Completing the square for He₂H₆⁹⁺ as an eclipsed trigonal dumbbell

Nucleus 1 (charge 2) is at (0,0,0.36); nucleus 2 (charge 2) is at (0,0,−0.36); nuclei 3–5 (charge 1) are at height z = 0.72, 0.36 from the z axis, at azimuths 0°, 120° and 240°; nuclei 6–8 (charge 1) are at height z = −0.72, 0.36 from the z axis, at azimuths 0°, 120° and 240°. They are held fixed. An electron in ℝ³, at distances r₁, …, r₈ from them, has H = −½Δ − 2/r₁ − 2/r₂ − 1/r₃ − … − 1/r₈ in atomic units. We bound its ground energy E from below by an inequality that holds point by point.

Bounds are rounded outwards (lower ones down, upper ones up), and the proved floor on W also leaves a small margin. Gaps, and the percentages of them closed, come from the printed numbers.

For any real vector field F, ‖∇ψ + Fψ‖² ≥ 0 shows that E is at least the infimum of W = V + ½div F − ½|F|², V being H's potential. With unit vectors uᵢ pointing away from the nuclei, div uᵢ = 2/rᵢ. So F = 2u₁ + 2u₂ + u₃ + u₄ + u₅ + u₆ + u₇ + u₈ cancels V exactly, but reaches |F| = 10 far away and proves only E ≥ −50.

The point group D₃h makes the sites within {1,2} and {3–8} equivalent. The distances are
site | to 1 | to 2 | to 3 | to 4 | to 5 | to 6 | to 7 | to 8
1 | 0 | 0.72 | 0.509 | 0.509 | 0.509 | 1.14 | 1.14 | 1.14
3 | 0.509 | 1.14 | 0 | 0.624 | 0.624 | 1.44 | 1.57 | 1.57

Keep those cusps but let F = Σ fᵢuᵢ weaken with tᵢ = rᵢ/(rᵢ + 0.8). Then V + ½div F = Σ [(fᵢ − Zᵢ)/rᵢ + ½uᵢ·∇fᵢ], Zᵢ being the charges. Tuning the coefficients, and then searching among round ones nearby, gives
f₁ = 2 − 2.5t₁ − t₁² + 2t₁t₂ − 0.5t₁(t₃+t₄+t₅) + 1.5t₁(t₆+t₇+t₈),
f₃ = 1 − 2t₃ − 3t₃² + 1.5t₃(t₄+t₅) + 0.5t₃t₆,
and the others by symmetry. Far away every t is 1, so Σ fᵢ = 2×3.5 + 6×(−0.5) = 4 and W = −8. At some nearer points, in floating point, with W from the two rounded columns before it:
point | all tᵢ | all fᵢ | V + ½div F | ½F² | W
centroid | 0.31 0.31 0.50 0.50 0.50 0.50 0.50 0.50 | 1.79 1.79 0.12 0.12 0.12 0.12 0.12 0.12 | −11.389 | 0.000 | −11.389
midway 1–3 | 0.24 0.53 0.24 0.39 0.39 0.61 0.63 0.63 | 2.15 0.95 0.70 0.26 0.26 −0.13 −0.15 −0.15 | −10.189 | 2.106 | −12.295
midway 3–4 | 0.33 0.58 0.28 0.28 0.40 0.65 0.65 0.66 | 2.26 0.88 0.58 0.58 0.18 −0.20 −0.20 −0.20 | −9.605 | 3.474 | −13.079
midway 1–6 | 0.42 0.24 0.53 0.56 0.56 0.42 0.47 0.47 | 1.49 1.97 0.08 −0.01 −0.01 0.35 0.14 0.14 | −10.784 | 1.870 | −12.654
midway 3–6 | 0.39 0.39 0.47 0.54 0.54 0.47 0.54 0.54 | 1.79 1.79 0.26 0.004 0.004 0.26 0.004 0.004 | −9.730 | 3.211 | −12.941
At a nucleus W stays finite, but can depend on the direction of approach: −12.60 ± 0.36 at 1 and −11.86 ± 1.50 at 3. The lowest value that a search finds is −13.580, at the distances 0.54, 1.3, 0.40, 0.40, 0.40, 1.7, 1.7, 1.7 from the nuclei. Points prove nothing between them, so interval arithmetic covers space, up to symmetry, with about 20000 boxes, and proves W ≥ −13.59 in all of them and beyond. Hence E ≥ −13.59.

W is concave in the coefficients, so tuning them is a convex problem. The proved floors below come from unrounded coefficients, tuned with a penalty on their size and a margin far away to spare boxes; the last column is the optimum without those, on sample points and uncertified. If ten million boxes give no proof, the penalty is raised, and the table counts only the last try. Gaps are measured from the top of −12.8214 ≤ E ≤ −12.8162, which 17 Sturmian shells give in 1.9 s.
terms in fᵢ | coefficients | E ≥ | gap/(−E) | boxes | time | optimum
tᵢ | 2 | −16.2 | 26% | 3000 | 0.3 s | −16.1
up to tᵢ² | 4 | −14.1 | 10% | 30000 | 0.2 s | −14.0
up to tᵢ⁴ | 8 | −13.83 | 7.9% | 500000 | 1.1 s | −13.80
up to tᵢ², tᵢtⱼ | 12 | −13.14 | 2.5% | 1000000 | 6.2 s | −13.13
up to tᵢ³, tᵢtⱼ | 14 | −12.97 | 1.2% | 2000000 | 14 s | −12.95
up to tᵢ⁴, tᵢtⱼ, tᵢ²tⱼ, tᵢtⱼ² | 32 | −12.894 | 0.61% | 8000000 | 51 s | −12.832

From the optimum −14.0, two more powers of tᵢ close 17% of the gap, and the products tᵢtⱼ instead close 73%. Leaving out one product and its symmetric partners lowers the optimum −13.13 to −13.29 for t₁t₆ (1.14 apart) and −13.26 for t₁t₂ (0.72 apart), but widens the fourth row's optimal gap by under a fifth for t₁t₃ (0.509 apart), t₃t₄ (0.624 apart), t₃t₆ (1.44 apart) or t₃t₇ (1.57 apart).